A sum of squares for three coupled anharmonic coordinates

(a) A particle in three dimensions has H = −∇² + V with V = 2x⁴ + x²z²/2 + 4y²z² + z⁴/4 + x²y/2 + y²/4 − z²/2 (ħ²/2m = 1). E₀ is its lowest energy. Enclose E₀ between a sum of squares and a Gaussian.
(b) As in (a), with V = 2x⁴ + 2x²z² + 4y²z² + z⁴/4 + x²y/2 + y²/4 − z²/2.
(c) As in (a), with V = 2x⁴ + 9x²z² + 4y²z² + z⁴/4 + x²y/2 + y²/4 − z²/2.

Bounds are rounded outwards (lower ones down, upper ones up). Gaps and percentages come from the rounded numbers as printed.

(a) For any real vector field W, H = ΣAᵢ†Aᵢ + U with Aᵢ = ∂ᵢ + Wᵢ and U = V + div W − |W|². So E₀ ≥ min U.

W = (2x/5, 2y/5, 2z/5) has div W = 6/5 and |W|² = 4x²/25 + 4y²/25 + 4z²/25, so
  U = 2x⁴ + x²z²/2 + 4y²z² + z⁴/4 + x²y/2 − 4x²/25 + 9y²/100 − 33z²/50 + 6/5
    = 2(x² + z²/8 + y/8 − 33/200)² + (7/32)(z² − y/7 − 33/25)² + 4y²z² + x²/2 + 19y²/350 + 1911/2500
and E₀ ≥ 1911/2500 > 0.76.

W = (3x/2, y/4, z/2) has div W = 9/4 and |W|² = 9x²/4 + y²/16 + z²/4, so
  U = 2x⁴ + x²z²/2 + 4y²z² + z⁴/4 + x²y/2 − 9x²/4 + 3y²/16 − 3z²/4 + 9/4
    = 2(x² + z²/8 + y/8 − 9/16)² + (7/32)(z² − y/7 − 15/14)² + 4y²z² + (17/112)(y + 12/17)² + 351/272
and E₀ ≥ 351/272 > 1.29.

W = (4x/3, y/3, z/3) has div W = 2 and |W|² = 16x²/9 + y²/9 + z²/9, so
  U = 2x⁴ + x²z²/2 + 4y²z² + z⁴/4 + x²y/2 − 16x²/9 + 5y²/36 − 11z²/18 + 2
    = 2(x² + z²/8 + y/8 − 4/9)² + (7/32)(z² − y/7 − 8/9)² + 4y²z² + (13/126)(y + 21/26)² + 11497/8424
and E₀ ≥ 11497/8424 > 1.36.

W = (3x/2, x²/2 + y/2, z/2) has div W = 5/2 and |W|² = x⁴/4 + x²y/2 + 9x²/4 + y²/4 + z²/4, so
  U = 7x⁴/4 + x²z²/2 + 4y²z² + z⁴/4 − 9x²/4 − 3z²/4 + 5/2
    = (7/4)(x² + z²/7 − 9/14)² + (3/14)(z² − 1)² + 4y²z² + 25/16
and E₀ ≥ 25/16 > 1.56.

Upper bound. Let ψ² be Gaussian with variances (α, β, δ) and mean (0, y₀, 0), so that its kinetic energy is 1/(4α) + 1/(4β) + 1/(4δ). Here ⟨V⟩ = 6α² + αδ/2 + 4y₀²δ + 4βδ + 3δ²/4 + y₀α/2 + y₀²/4 + β/4 − δ/2. With α = 1/3, β = 3/8, δ = 1/3 and y₀ = 0, E₀ ≤ (3/4 + 2/3 + 3/4) + (2/3 + 1/18 + 1/2 + 1/12 + 3/32 − 1/6) = 979/288 < 3.40.

So 1.56 ≤ E₀ ≤ 3.40, a gap of 53% of the zero-point energy (3.45). Numerically (uncertified) E₀ ≈ 3.195. On the same scale the lower bounds 0.76, 1.29, 1.36 and 1.56 miss it by 71%, 55%, 53% and 47%, and the upper by 5.9%.

(b) W = (2x/5, 2y/5, 2z/5) has div W = 6/5 and |W|² = 4x²/25 + 4y²/25 + 4z²/25, so
  U = 2x⁴ + 2x²z² + 4y²z² + z⁴/4 + x²y/2 − 4x²/25 + 9y²/100 − 33z²/50 + 6/5
    = 2(x² + z²/4 + y/8 − 29/100)² + (1/8)(z² − y/2 − 37/25)² + x²z² + 4y²z² + x² + (11/400)(y − 8/11)² + 4089/5500
and E₀ ≥ 4089/5500 > 0.74.

W = (3x/2, y/4, 5z/8) has div W = 19/8 and |W|² = 9x²/4 + y²/16 + 25z²/64, so
  U = 2x⁴ + 2x²z² + 4y²z² + z⁴/4 + x²y/2 − 9x²/4 + 3y²/16 − 57z²/64 + 19/8
    = 2(x² + 5z²/16 + y/8 − 9/16)² + (7/128)(z² − 10y/7 − 12/7)² + 3x²z²/4 + 4y²z² + (5/112)(y + 3/20)² + 2023/1280
and E₀ ≥ 2023/1280 > 1.58.

W = (3x/2, x²/2 + y/2, z/2) has div W = 5/2 and |W|² = x⁴/4 + x²y/2 + 9x²/4 + y²/4 + z²/4, so
  U = 7x⁴/4 + 2x²z² + 4y²z² + z⁴/4 − 9x²/4 − 3z²/4 + 5/2
    = (7/4)(x² + 2z²/7 − 9/14)² + (3/28)(z² − 1/2)² + x²z² + 4y²z² + 7/4
and E₀ ≥ 7/4 = 1.75.

Upper bound. Here ⟨V⟩ = 6α² + 2αδ + 4y₀²δ + 4βδ + 3δ²/4 + y₀α/2 + y₀²/4 + β/4 − δ/2. With α = 3/10, β = 2/5, δ = 2/5 and y₀ = −1/25, E₀ ≤ (5/6 + 5/8 + 5/8) + (27/50 + 6/25 + 2008/3125 + 3/25 − 3/500 + 251/2500 − 1/5) < 3.53.

So 1.75 ≤ E₀ ≤ 3.53, a gap of 49% of the zero-point energy (3.60). Numerically (uncertified) E₀ ≈ 3.349. On the same scale the lower bounds 0.74, 1.58 and 1.75 miss it by 72%, 49% and 44%, and the upper by 5.0%.

(c) W = (x/3, y/3, z/3) has div W = 1 and |W|² = x²/9 + y²/9 + z²/9, so
  U = 2x⁴ + 9x²z² + 4y²z² + z⁴/4 + x²y/2 − x²/9 + 5y²/36 − 11z²/18 + 1
    = 2(x² + y/8 − 1/36)² + (1/4)(z² − 11/9)² + 9x²z² + 4y²z² + (31/288)(y + 2/31)² + 697/1116
and E₀ ≥ 697/1116 > 0.62.

W = (4x/3, y/3, z/3) has div W = 2 and |W|² = 16x²/9 + y²/9 + z²/9, so
  U = 2x⁴ + 9x²z² + 4y²z² + z⁴/4 + x²y/2 − 16x²/9 + 5y²/36 − 11z²/18 + 2
    = 2(x² + z²/4 + y/8 − 4/9)² + (1/8)(z² − y/2 − 2/3)² + 8x²z² + 4y²z² + (11/144)(y + 10/11)² + 5297/3564
and E₀ ≥ 5297/3564 > 1.48.

W = (3x/2, x²/2 + y/2, z/2) has div W = 5/2 and |W|² = x⁴/4 + x²y/2 + 9x²/4 + y²/4 + z²/4, so
  U = 7x⁴/4 + 9x²z² + 4y²z² + z⁴/4 − 9x²/4 − 3z²/4 + 5/2
    = (7/4)(x² + 2z²/7 − 9/14)² + (3/28)(z² − 1/2)² + 8x²z² + 4y²z² + 7/4
and E₀ ≥ 7/4 = 1.75.

Upper bound. Here ⟨V⟩ = 6α² + 9αδ + 4y₀²δ + 4βδ + 3δ²/4 + y₀α/2 + y₀²/4 + β/4 − δ/2. With α = 1/4, β = 1/2, δ = 1/4 and y₀ = 0, E₀ ≤ (1 + 1/2 + 1) + (3/8 + 9/16 + 1/2 + 3/64 + 1/8 − 1/8) = 255/64 < 3.99.

So 1.75 ≤ E₀ ≤ 3.99, a gap of 55% of the zero-point energy (4.09). Numerically (uncertified) E₀ ≈ 3.835. On the same scale the lower bounds 0.62, 1.48 and 1.75 miss it by 79%, 58% and 51%, and the upper by 3.8%.